Delsarte–Yudin and Cohn–Woo three-point bounds for 9 particles on the sphere S² with the Gaussian core exp(−2r²)

N = 9 classical particles lie on the unit sphere in ℝ³, and r is the chord between two. The energy E sums exp(−2r²) over all 36 pairs, and E₀ is its minimum.

Bounds are rounded outwards (lower ones down, upper ones up). The percentages that pairs and triples leave or close come from the printed bounds.

With t = x·y = 1 − r²/2, a pair has f(t) = exp(4t − 4). The zonal polynomials of S² are P₁ = t, P₂ = (3t² − 1)/2, P₃ = (5t³ − 3t)/2, P₄ = (35t⁴ − 30t² + 3)/8, … By the addition theorem, each structure factor S_k = 1 + (2/9) Σ_pairs P_k(t) is a sum of squares. For h = Σ c_k P_k,
E = 40.5 c₀ − 4.5 h(1) + Σ_pairs (f − h) + 4.5 Σ_(k≥1) c_k S_k,
so E₀ ≥ 40.5 c₀ − 4.5 h(1) if h ≤ f and c₁, c₂, … ≥ 0.

Where should h touch f? The uniform moments are ⟨t^j⟩ = 0, 1/3, 0, 1/5, … If S₁ to S_m vanished, a particle's 8 partners would have Σ t^j = 9⟨t^j⟩ − 1 = −1, 2, −1, 4/5, … up to j = m. Rule m, the Gauss or Radau quadrature for these sums, puts w partners at each root t of a polynomial. As f's derivatives are nonnegative, its Hermite interpolant there is an h ≤ f. Each has c_k ≥ 0, and proves E₀ ≥ 4.5 Σ w f. The last column is the rule's own 1 + Σ w P_(m+1)(t), which no real configuration can make negative. All entries are calculated from the unrounded t and w.
m | polynomial | t (w) | f(t) | lower bound | S_(m+1)
1 | 8t + 1 | −1/8 (8) | 0.01111 | 0.399 | −2.8
2 | (t + 1)(7t − 1) | −1 (1.88), 1/7 (6.13) | 0.0003355, 0.03243 | 0.896 | −2.1
3 | 5t² + 2t − 1 | −0.690 (3.39), 0.290 (4.61) | 0.001160, 0.05840 | 1.2298 | 0
The rule for m = 4 is the same. Rule 3 has S₅ = 3.8, S₆ = 1.2, S₇ = −0.71, S₈ = 1.0, S₉ = 0.57. Imposing S_k ≥ 0 up to k = 16 gives 1.2493.

For an explicit h of degree 3, round the nodes to −0.7, −0.7, 0.3, 0.3 (doubled where h is tangent). Calculated unrounded and shown to 5 decimals, f's divided differences are
order 0: 0.00111, 0.00111, 0.06081, 0.06081
order 1: 0.00446, 0.0597, 0.24324
order 2: 0.05524, 0.18354
order 3: 0.1283
h = 0.00111 + 0.00446(t + 0.7) + 0.05524(t + 0.7)² + 0.1283(t + 0.7)²(t − 0.3)
= 0.01244 + 0.09077t + 0.19637t² + 0.1283t³
= 0.0779 + 0.16776 P₁ + 0.13092 P₂ + 0.05132 P₃.
Here f − h = (t + 0.7)²(t − 0.3)² f⁽⁴⁾(ξ)/24 ≥ 0, h(1) = 0.4279 and E₀ ≥ 1.229.

Could real particles follow rule 3? Call its shells A, B. The polynomials ℓ_a = Σ ℓ_ak P_k that are 1 on shell a and 0 on the others are 0.2959 − 1.0206 P₁, 0.7041 + 1.0206 P₁. Sums of their products would be uniform averages, so a pair in shell c, at t, would carry 9 Σ ℓ_ak ℓ_bk P_k(t)/n_k − ℓ_a(1)δ_bc − ℓ_b(1)δ_ac triangles with the other sides a and b, where n_k = 1, 3 counts harmonics. The table uses the unrounded t and ℓ.
ab on c | Gram determinant | count
AA on A | −1.085 | 0.081
AB on A | 0.24 | 2.306
BB on A | 0.24 | 2.306
AA on B | 0.24 | 1.694
AB on B | 0.24 | 1.694
BB on B | 0.797 | 1.919
The count is positive, although a negative determinant forbids the triangle, for AA on A. About one particle, each of its B partners would see others at azimuthal cosines −0.845 (×1.694), 0.225 (×1.919), so (from the unrounded values) their structure factors on S¹ would start 0, 0, 0, 1.11, 4.35, −1.04, first negative at k = 6.

For three distinct particles x, y, z let u = x·y, v = x·z, p = y·z − uv and q = (1 − u²)(1 − v²). The zonal polynomials of the azimuths about x become Q₀ = 1, Q₁ = p, Q₂ = 2p² − q, Q₃ = 4p³ − 3pq, Q₄ = 8p⁴ − 8p²q + q², Q₅ = 16p⁵ − 20p³q + 5pq², … Averaged over triples, M_k[i, j] = 7⟨u^i v^j Q_k⟩ + ⟨u^(i+j) (1 − u²)^k⟩ is positive semidefinite, by the same addition theorem, and the Gram determinant requires q ≥ p². A semidefinite program adds this up to total degree D, and interval arithmetic verifies its bound.
D | moments | nearest shells t (w) with w > 0.06, uncertified | lower bound | seconds
6 | 22 | −0.74 (2.6), −0.42 (1), 0.3 (4.4) | no gain | 0.3
8 | 40 | −0.74 (2.6), −0.46 (0.8), −0.2 (0.3), 0.31 (4.4) | 1.2514 | 0.2
10 | 66 | −0.74 (2.5), −0.52 (0.8), 0.08 (1.2), 0.34 (3.5) | 1.27134 | 1.5
12 | 101 | −0.74 (2.5), −0.55 (0.8), −0.18 (0.3), 0.14 (1.2), 0.34 (3.2) | 1.27582 | 1.2
14 | 146 | −0.73 (2.7), −0.5 (0.7), 0.02 (0.7), 0.26 (1.6), 0.36 (2.4) | 1.276514 | 3.4
16 | 203 | −0.73 (2.6), −0.5 (0.7), 0.01 (0.6), 0.23 (1.3), 0.35 (2.7) | 1.2768110 | 11
At D = 14 and 16 the partners aren't all resolved into sharp shells. Each t is a group's mean, and the rms spread about the means is 0.03 and 0.02.

The best of 1000 numerical descents has, numerically, the point group D3h and 2 kinds of site (6 + 3). Its pairs lie at t = −0.747 (×6), −0.711 (×6), −1/2 (×3), 0.011 (×3), 0.242 (×6), 0.355 (×12), where f = 0.0009220, 0.001066, 0.002479, 0.01914, 0.04817, 0.07593 (at the unrounded t). Its verified energy gives 1.2768110 ≤ E₀ ≤ 1.2768890. Pairs alone leave 2.2% of the upper bound. Triples close 0% of that at D = 6, 7.6% at D = 8, 79.9% at D = 10, 96.1% at D = 12, 98.6% at D = 14 and 99.7% at D = 16, leaving 0.0061%.

At D = 10 the gain over pairs (uncertified) falls to 30% without q ≥ p², 95% without M₀, 30% without M₁, 27% without M₂ and 88% without M₄. It stays above 95% without any one of M₃ and M₅. At D = 16, S₁ to S₇ are 0, 0.00044, 0.045, 0.21, 3.3, 1.0, 0.017 in the relaxed optimum (where 0 means under 10⁻⁴) and 0, 0.00027, 0.049, 0.20, 3.3, 1.1, 0.014 in the trial. On the trial, the certificate's slack comes from M₁ (43%), M₇ (26%), M₂ (14%), penalized triangles (11%) and smaller terms (6%). No pair's slack can exceed the gap, so interval bounds on it show that a ground state has every r ≥ 0.3.